Barta's bound for the XXZ model on an 8-site fragment of the kagome lattice

For 8 spins 1/2, H = Σ (−SᵢˣSⱼˣ − SᵢʸSⱼʸ + 2 SᵢᶻSⱼᶻ) over 10 bonds: 1–3, 1–4, 2–5, 3–4, 4–5, 4–6, 5–6, 6–7, 6–8, 7–8. Bound the lowest energy E with total Sᶻ = 0, and the step from E to the lowest energy with Sᶻ = 1.

Bounds are rounded outwards (lower ones down, upper ones up) unless marked “about”, and the stars' minima are rounded down. Errors and the step's range come from the printed bounds.

Every exchange element is −1/2, though the graph has odd loops, so E ≥ min Hψ/ψ for any ψ > 0 on the 70 configurations with 4 spins down. If a counts antiparallel bonds, ψ = 1 has Hψ/ψ = 5 − 1.5a. As a is at most 7 and averages 10×2×4×4/(8×7) = 40/7, −5.5 ≤ E ≤ −3.571.

Take ψ = tᵃ with t = 1.51. Exchanging an antiparallel bond's spins adds −½t^(the change in a) to the diagonal energy. The worst configuration at each a:
a | configurations | down spins of the worst | Hψ/ψ
7 | 28 | {1,2,4,7} | −2 − ½(5 + t⁻¹ + t⁻²) ≥ −5.051
6 | 16 | {1,2,5,7} | −1 − ½(2t + 4) ≥ −4.510
5 | 8 | {1,4,5,6} | −½(4t² + 1) ≥ −5.061
4 | 14 | {2,4,5,6} | 1 − ½(4t²) ≥ −3.561
3 | 4 | {1,2,3,4} | 2 − ½(t⁴ + t + 1) ≥ −1.855
So E ≥ −5.061. Raising t worsens the row a = 5, and lowering it a = 7. Numerically, those values of a hold 4.6% and 86% of the true state's weight.

For comparison, a star of d bonds with Sᶻ = m has its lowest level at −Δ/4 − ½√((d+1)²/4 + (Δ² − 1)m²) if |m| ≤ (d − 1)/2, where Δ = 2 is the zz coupling. Its polarized states, at Δd/4, lie higher. H is half the sum of the stars of 1, 2, 3 and 4 bonds around every site, with the minima −0.5 − 2/4, −0.5 − ½√(1.5² + 3×0.5²), −0.5 − ½√(2² + 3×1²) and −0.5 − ½√(2.5² + 3×1.5²), so E ≥ ½(−1 − 4×1.367 − 1.823 − 2×2.303) = −6.4485.

The eigenvector certifies −4.77684 ≤ E ≤ −4.77683. Barta's and Rayleigh's bounds, each optimized, with parameters counted after symmetry and errors relative to that upper end:
  tᵃ (1 parameter): −5.052 (5.8%) and −4.659 (2.5%)
  a factor per bond (5 parameters): −4.792 (0.32%) and −4.77583 (0.021%)
  + pairs at distance 2 (6 parameters): −4.7843 (0.16%) and −4.77650 (0.0069%)
  + all pairs (6 parameters): −4.7843 (0.16%) and −4.77650 (0.0069%)
Rayleigh's best t is about 1.750, and at its unrounded value Barta's bound is about −6.6.

With 3 spins down, such functions give [−4.511, −4.45163]. So by them alone the step lies between −4.511 + 4.7765 = 0.2655 and −4.45163 + 4.7843 = 0.33267. That sector's eigenvector certifies [−4.45201, −4.45200], and the two eigenvectors narrow the difference to [0.32482, 0.32484].